Does a stack of three dielectric layers reflect at every angle up to 90°?

An infinite stack of period 1 has thicknesses d = 0.4, 0.4 and 0.2 and permittivities ε = 20, 10 and 2.5. Let ν be the period over the vacuum wavelength, and λ = (2πν)². Light that has angle θ in vacuum obeys −(p u′)′ = λ w u, with p = 1 and w = ε − sin²θ for TE waves, or p = 1/ε and w = 1 − sin²θ/ε for TM waves. The first gap runs from ν₁ to ν₂. Is any frequency in it for both polarizations and all θ ≤ 90°?

Bounds are rounded outwards (lower ones down, upper ones up). Percentages come from the printed numbers.

As θ grows w falls, so by min–max every edge rises, and only ν₂ at 0° and ν₁ at 90° matter. At 0° the two polarizations have the same bands, so start there with TE. The edges are the two lowest antiperiodic eigenvalues λⱼ = 1/xⱼ, and by Hadamard's theorem the period's transfer matrix has (2 + tr T)/4 = Π(1 − λxⱼ). A layer with r = d/p, m = wd and φ² = λrm multiplies (u, pu′) by [[cos φ, r sin φ/φ], [−λm sin φ/φ, cos φ]]. The running product T is a power series with exact rational coefficients, shown here cut short and rounded:

through layer | r | m | T₁₁ | T₁₂ | T₂₁ | T₂₂
1 | 0.4 | 8 | 1 − 1.6λ + 0.42667λ² | 0.4 − 0.21333λ | −8λ + 4.2667λ² | 1 − 1.6λ + 0.42667λ²
2 | 0.4 | 4 | 1 − 5.6λ + 4.3733λ² | 0.8 − 1.28λ | −12λ + 18.133λ² | 1 − 4λ + 3.0933λ²
3 | 0.2 | 0.5 | 1 − 8.05λ + 8.3204λ² | 1 − 2.1233λ | −12.5λ + 21.542λ² | 1 − 4.45λ + 3.9404λ²

The full, unrounded product has
(2 + tr T)/4 ≈ 1 − 3.125 λ + 3.065208 λ² − 1.189503 λ³ + 0.2451622 λ⁴ − 0.03126382 λ⁵ + …

The xⱼ are the Green's operator's eigenvalues, all positive, and Newton's identities give its traces sₙ = Σ xⱼⁿ:
s₁ = Σr Σm/4 = 1×12.5/4 = 3.125
s₂ ≈ 3.125 s₁ − 3.065208 × 2 ≈ 3.635209
s₃ ≈ 3.125 s₂ − 3.065208 s₁ + 1.189503 × 3 ≈ 5.349762
s₄ ≈ 3.125 s₃ − 3.065208 s₂ + 1.189503 s₁ − 0.2451622 × 4 ≈ 8.311883
s₅ ≈ 3.125 s₄ − 3.065208 s₃ + 1.189503 s₂ − 0.2451622 s₁ + 0.03126382 × 5 ≈ 13.29078

Since x₁ ≤ s₁, ν₁ ≥ 0.0900 (Lyapunov, Krein). The ratio sₙ/sₙ₋₁ bounds x₁ from below, being a weighted mean of the xⱼ. Likewise the roots of (s₃ − xs₂)(s₅ − xs₄) = (s₄ − xs₃)² are Ritz values, and bound x₁ and x₂ from below. From these s₂ to s₅, x² − 2.41192x + 1.26301 ≈ 0, so x₁ ≥ 1.6433 and x₂ ≥ 0.768. Each leaves less of s₅ for the other: x₁⁵ + x₂⁵ ≤ s₅, with x₂ ≤ x₁, gives x₁ ≤ 1.6709 and x₂ ≤ 1.06. The exact traces confirm all four. Without rounding, in terms of ν = 1/(2π√x), and ending at other traces, against a true gap of about 0.04321 (uncertified, from the roots of 2 + tr T):

last trace | ν₁ | ν₂ | share of the gap proved
1 | ≥ 0.0900 | ≥ 0.127 | none
2 | [0.115, 0.148] | ≥ 0.137 | none
3 | [0.120, 0.132] | ≥ 0.139 | 16.2%
4 | [0.1221, 0.1269] | [0.144, 0.296] | 39.6%
5 | [0.1231, 0.1242] | [0.154, 0.182] | 69.0%
6 | [0.12343, 0.12355] | [0.1637, 0.1688] | 92.9%
7 | [0.1234699, 0.1234796] | [0.16616, 0.16701] | 98.8%
8 | [0.1234732, 0.1234741] | [0.16659, 0.16674] | 99.8%
9 | [0.1234735, 0.1234736] | [0.166671, 0.166695] | 99.97%

For TM at 90°:

through layer | r | m | T₁₁ | T₁₂ | T₂₁ | T₂₂
1 | 8 | 0.38 | 1 − 1.52λ + 0.38507λ² | 8 − 4.0533λ | −0.38λ + 0.19253λ² | 1 − 1.52λ + 0.38507λ²
2 | 4 | 0.36 | 1 − 3.76λ + 2.7008λ² | 12 − 16.853λ | −0.74λ + 1.0997λ² | 1 − 5.12λ + 3.7163λ²
3 | 0.5 | 0.12 | 1 − 4.16λ + 3.3673λ² | 12.5 − 19.778λ | −0.86λ + 1.5743λ² | 1 − 6.59λ + 5.9068λ²

The full, unrounded product has
(2 + tr T)/4 ≈ 1 − 2.6875 λ + 2.318533 λ² − 0.7967002 λ³ + 0.1460786 λ⁴ − 0.01661800 λ⁵ + …

s₁ = Σr Σm/4 = 12.5×0.86/4 = 2.6875
s₂ ≈ 2.6875 s₁ − 2.318533 × 2 ≈ 2.585590
s₃ ≈ 2.6875 s₂ − 2.318533 s₁ + 0.7967002 × 3 ≈ 3.107816
s₄ ≈ 2.6875 s₃ − 2.318533 s₂ + 0.7967002 s₁ − 0.1460786 × 4 ≈ 3.914297
s₅ ≈ 2.6875 s₄ − 2.318533 s₃ + 0.7967002 s₂ − 0.1460786 s₁ + 0.01661800 × 5 ≈ 5.064543

From these s₂ to s₅, x² − 2.01173x + 0.904163 ≈ 0, so x₁ ≥ 1.3338 and x₂ ≥ 0.677. Then x₁ ≤ 1.3755 and x₂ ≤ 0.967. The exact traces confirm all four. Without rounding, in terms of ν = 1/(2π√x), and ending at other traces, against a true gap of about 0.03732:

last trace | ν₁ | ν₂ | share of the gap proved
1 | ≥ 0.0970 | ≥ 0.137 | none
2 | [0.125, 0.163] | ≥ 0.149 | none
3 | [0.131, 0.146] | ≥ 0.150 | 10.7%
4 | [0.1342, 0.1412] | [0.154, 0.341] | 34.3%
5 | [0.1357, 0.1379] | [0.161, 0.194] | 61.9%
6 | [0.13638, 0.13664] | [0.1706, 0.1764] | 91.0%
7 | [0.136472, 0.136497] | [0.17327, 0.17417] | 98.5%
8 | [0.1364813, 0.1364836] | [0.17372, 0.17386] | 99.8%
9 | [0.1364821, 0.1364824] | [0.173790, 0.173811] | 99.97%

So ν₁ at 90° lies in [0.1364821, 0.1364824] for TM, and nine traces likewise put it in [0.12737, 0.12738] for TE, against [0.166671, 0.166695] for ν₂ at 0°. Hence 0.1364824 < ν < 0.166671 is in the gap throughout, which is 70% of the gap proved at 0°.